3 particles with the Coulomb repulsion 1/r in a periodic 3D cell

3 identical classical particles lie in a periodic cell of volume 3, which is a 2 : 2 : 1 box. They and their images interact by v(r) = 1/r, in a uniform neutralizing background. Enclose e₀, the least value of the energy per particle e.

Bounds, including those on the frustration, are rounded outwards (lower ones down, upper ones up). Gaps come from the printed bounds.

The edges are 1.817, 1.817, 0.909, and the wave exp(2πik·x) with indices (n₁ n₂ n₃) has k² = q/3.302, where q = n₁² + n₂² + 4n₃². Take Ewald's split v = s + w with s = erfc(√π r)/r, and let a hat denote the Fourier transform. Then e = b + ½ Σ s(r) + ½ Σ m ŵ(k). The first sum is over a particle's partners and images, averaged over particles, and the second over k ≠ 0, with m = |Σ exp(2πik·x)|²/9. The constant is b = [−ŝ(0) − w(0)]/2 = −1.5. Both sums are nonnegative, and a particle's own images give 0.0251, so e₀ ≥ −1.475.

A Bravais lattice fits if its reciprocal basis has integer indices with determinant ±3. The best found are:
basis | q | first three r (partners) | ½ Σ s | ½ Σ m ŵ | e, at most
(1 −1 0) (1 0 1) (2 1 0) | 2, 5, 5 | 0.909 (4), 1.049 (2), 1.388 (4) | 0.0594 | 0.0865 | −1.354
(1 1 0) (0 0 1) (1 −2 0) | 2, 4, 5 | 0.857 (2), 0.909 (2), 1.249 (4) | 0.0661 | 0.0892 | −1.344
(1 0 0) (0 1 1) (0 2 −1) | 1, 5, 8 | 0.677 (2), 0.857 (2), 0.909 (2) | 0.197 | 0.415 | −0.888
(1 0 0) (0 0 1) (0 3 0) | 1, 4, 9 | 0.606 (2), 0.909 (2), 1.092 (4) | 0.2515 | 0.4214 | −0.827
None of 304 numerical descents beats the first.

Following Delsarte and Yudin, move a function g(x) = Σ g_k cos(2πk·x)/3 from the first sum to the second. Both stay nonnegative if g lies below s summed over images and g_k ≥ −ŵ(k), and the bound rises by [g₀ − g(0)]/2. Linear programs find g, and Taylor bounds on boxes prove the inequality. Gaps are relative to the 0.146 between b and the upper bound. Unused waves have g_k = 0, so their ½ Σ m ŵ is dropped, which is listed for the best trial on the same scale. The relaxed (dual) optimum can give an unused wave an impossible m ≤ −0.002, and the first with k² < 5.5 is named.
q up to | waves | lower bound | gap | dropped | violated | seconds
1 | 4 | −1.456 | 70% | 59% | m(0 0 1) = −0.33 | 0.2
2 | 8 | −1.404 | 34% | 5.5% | m(0 0 1) = −0.33 | 0.07
4 | 14 | −1.399 | 31% | 5.5% | m(2 2 0) = −0.33 | 0.2
8 | 50 | −1.389 | 24% | under 0.1% | m(2 1 1) = −0.059 | 0.2
12 | 86 | −1.389 | 24% | under 0.1% | – | 0.2
16 | 124 | no gain | – | under 0.1% | – | 0.08
So −1.389 ≤ e₀ ≤ −1.354.

Some waves of the best certificate, with m averaged over those related by symmetry (uncertified; 0 means zero within the solvers' tolerance):
indices | number | q | k | ŵ | ŵ + g_k | m, relaxed | m, trial
(1 0 0) | 4 | 1 | 0.550 | 0.406 | 0.282 | 0 | 0
(1 1 0) | 4 | 2 | 0.778 | 0.0784 | 0 | 0.33 | 0.50
(0 0 1) | 2 | 4 | 1.101 | 0.00584 | 0.0034 | 0 | 0
(2 0 0) | 4 | 4 | 1.101 | 0.00584 | 0 | 0.50 | 0
(1 0 1) | 8 | 5 | 1.231 | 0.00181 | 0 | 0.38 | 0.50
(2 1 0) | 8 | 5 | 1.231 | 0.00181 | 0 | 0.50 | 0.50
(1 1 1) | 8 | 6 | 1.348 | 0.000581 | 0 | 0.58 | 0.25
(2 0 1) | 8 | 8 | 1.557 | 6.50×10⁻⁵ | 0 | 0.35 | 0.50
(2 2 0) | 4 | 8 | 1.557 | 6.50×10⁻⁵ | 0.0022 | 0 | 0.50
Over all waves, and from unrounded values, the trial's ½ Σ (ŵ + g_k) m is 10% of the gap, with 7% from (2 2 0), and its pairs' s − g is the rest.

The infinite bcc crystal has e = −1.4442. This cell provably frustrates it, by between 0.055 and 0.091 per particle.